Ground-state bootstrap of a triangle of quartic oscillators

On the whole of ℝ³, with ħ = 1, H = ½(p_x² + p_y² + p_z²) + V and
  V = 0.1(x⁴ + y⁴ + z⁴) + 0.5[(x² − y²)² + (x² − z²)² + (y² − z²)²].
Bound the ground energy E₀ on both sides.

Bounds, including derived ones, are rounded outwards (lower ones down, upper ones up). Widths and growth factors come from the printed numbers, and keep two significant digits.

Expanded, V = 1.1x⁴ − x²y² − x²z² + 1.1y⁴ − y²z² + 1.1z⁴. The ground state is invariant under z → −z, y → −y, x → −x, (y, z) → (z, y) and (x, y) → (y, x). The partial derivatives of V are
  V_x = 4.4x³ − 2xy² − 2xz²
  V_y = −2x²y + 4.4y³ − 2yz²
  V_z = −2x²z − 2y²z + 4.4z³
Stationarity, ⟨[H, O]⟩ = 0, gives
  O = xp_x: ⟨p_x²⟩ = 4.4⟨x⁴⟩ − 2⟨x²y²⟩ − 2⟨x²z²⟩
So E₀ = ⟨ε⟩, with ε = 3.3x⁴ − 3x²y² − 3x²z² + 3.3y⁴ − 3y²z² + 3.3z⁴.

Every state has ⟨O†O⟩ ≥ 0, and the ground state also has ⟨O†[H, O]⟩ ≥ 0, as O cannot lower its energy. For O = ∂_x + W, with a polynomial W, these are ⟨P⟩ ≥ 0 and ⟨N⟩ ≥ 0, where
  P = xV_x + W² − W_x, N = ½V_xx − 2WV_x + 0.5|∇W|², and likewise in the other variables.

From below:
  O = ∂_x + 0.6x: P₁ = 4.4x⁴ − 2x²y² − 2x²z² + 0.36x² − 0.6
  O = ∂_y + 0.6y: P₂ = −2x²y² + 4.4y⁴ − 2y²z² + 0.36y² − 0.6
  O = ∂_z + 0.6z: P₃ = −2x²z² − 2y²z² + 4.4z⁴ + 0.36z² − 0.6
  ε − 0.5P₁ − 0.5P₂ − 0.5P₃ = 1.1x⁴ − x²y² − x²z² + 1.1y⁴ − y²z² + 1.1z⁴ − 0.18x² − 0.18y² − 0.18z² + 0.9
This equals 0.6 + vᵀGv, where the positive pivots of G's Gaussian elimination show that it is a sum of squares:
  v = (z², y², x², 1), G = [1.1, −0.5, −0.5, −0.09; −0.5, 1.1, −0.5, −0.09; −0.5, −0.5, 1.1, −0.09; −0.09, −0.09, −0.09, 0.3], pivots ≈ 1.1, 0.87, 0.27, 0.057
Hence E₀ ≥ 0.6.

From above:
  O = ∂_x + 4.7x: N₄ = −41.36x⁴ + 18.8x²y² + 18.8x²z² + 6.6x² − y² − z² + 11.045
  O = ∂_y + 4.7y: N₅ = 18.8x²y² − 41.36y⁴ + 18.8y²z² − x² + 6.6y² − z² + 11.045
  O = ∂_z + 4.7z: N₆ = 18.8x²z² + 18.8y²z² − 41.36z⁴ − x² − y² + 6.6z² + 11.045
  −ε − 0.1N₄ − 0.1N₅ − 0.1N₆ = 0.836x⁴ − 0.76x²y² − 0.76x²z² + 0.836y⁴ − 0.76y²z² + 0.836z⁴ − 0.46x² − 0.46y² − 0.46z² − 3.3135
This equals −5.5 + vᵀGv:
  v = (z², y², x², 1), G = [0.836, −0.38, −0.38, −0.23; −0.38, 0.836, −0.38, −0.23; −0.38, −0.38, 0.836, −0.23; −0.23, −0.23, −0.23, 2.1865], pivots ≈ 0.84, 0.66, 0.20, 0.098
Hence E₀ ≤ 5.5.

Give weight 1 to x, y and z and weight 2 to each momentum. Both conditions, for all O up to a total weight, and stationarity, for products of two such O, form a semidefinite program in the moments. Its least and greatest ⟨H⟩ bound E₀, and its duals are checked exactly. The width between the bounds is relative to the zero-point energy, E₀ − min V ≈ 1.78.

constraints | free moments | lower | upper | width | seconds
⟨V⟩ with position moments only | 3 | 0 | none | — | 0.03
weight 2, without ⟨O†[H, O]⟩ ≥ 0 | 3 | 0.65 | none | — | 0.04
weight 2 (13 operators) | 3 | 0.65 | 5.33 | 2.6 | 0.07
weight 3 (32 operators) | 7 | 1.763 | 2.09 | 0.18 | 0.2
weight 4 (71 operators) | 13 | 1.78245 | 1.7916 | 0.0051 | 0.3
weight 5 (140 operators) | 22 | 1.783032 | 1.78316 | 7.2×10⁻⁵ | 0.7
weight 6 (259 operators) | 36 | 1.78304317 | 1.78304417 | 5.6×10⁻⁷ | 2
weight 7 (448 operators) | 56 | 1.78304340 | 1.78304343 | 1.7×10⁻⁸ | 8

Trial states give E₀ ≤ 1.798 (Hartree product) and E₀ ≤ 1.78304345 (24 oscillator states a variable). The bootstrap's upper bound passes the first at weight 4.

With constraints left out at weight 4, each bound's distance from the opposite end of the best interval, [1.78304340, 1.78304343], grows by the factor in brackets:

restriction | lower | upper
momenta appear in no product | 1.753 (×51) | 5.33 (×410)
no product of two momenta | 1.7808 (×3.8) | 1.797 (×1.6)
no O above weight 2 mixes variables | 1.65 (×220) | 2.23 (×52)
no O above weight 2 mixes three variables | 1.78241 (×1.1) | 1.795 (×1.4)
⟨O†O⟩ only to weight 3 | 1.764 (×32) | 1.91 (×15)

The same constraints bound other means. The further columns are uncertified.

mean of | certified at weight 4 | a loose optimum at weight 2, without ⟨O†[H, O]⟩ ≥ 0 | Hartree product state
x² | [0.3314, 0.3366] | 0.8550 | 0.33
x²y² | [0.1207, 0.1261] | 0.73 | 0.11
x⁴ | [0.2903, 0.2953] | 0.7310 | 0.28
p_x² | [0.7922, 0.7963] | 0.29 | 0.80

The loose optimum has ⟨x⁴⟩/⟨x²⟩² = 1.00, as if |x| took a single value, while the true ratio is in [2.56, 2.69]. The covariance of x² and y² is in [0.0074, 0.0163], so they are correlated. The variance of x is at least 0.331, so the dipole sum rule makes its polarizability at least 4 × 0.331² ≥ 0.438.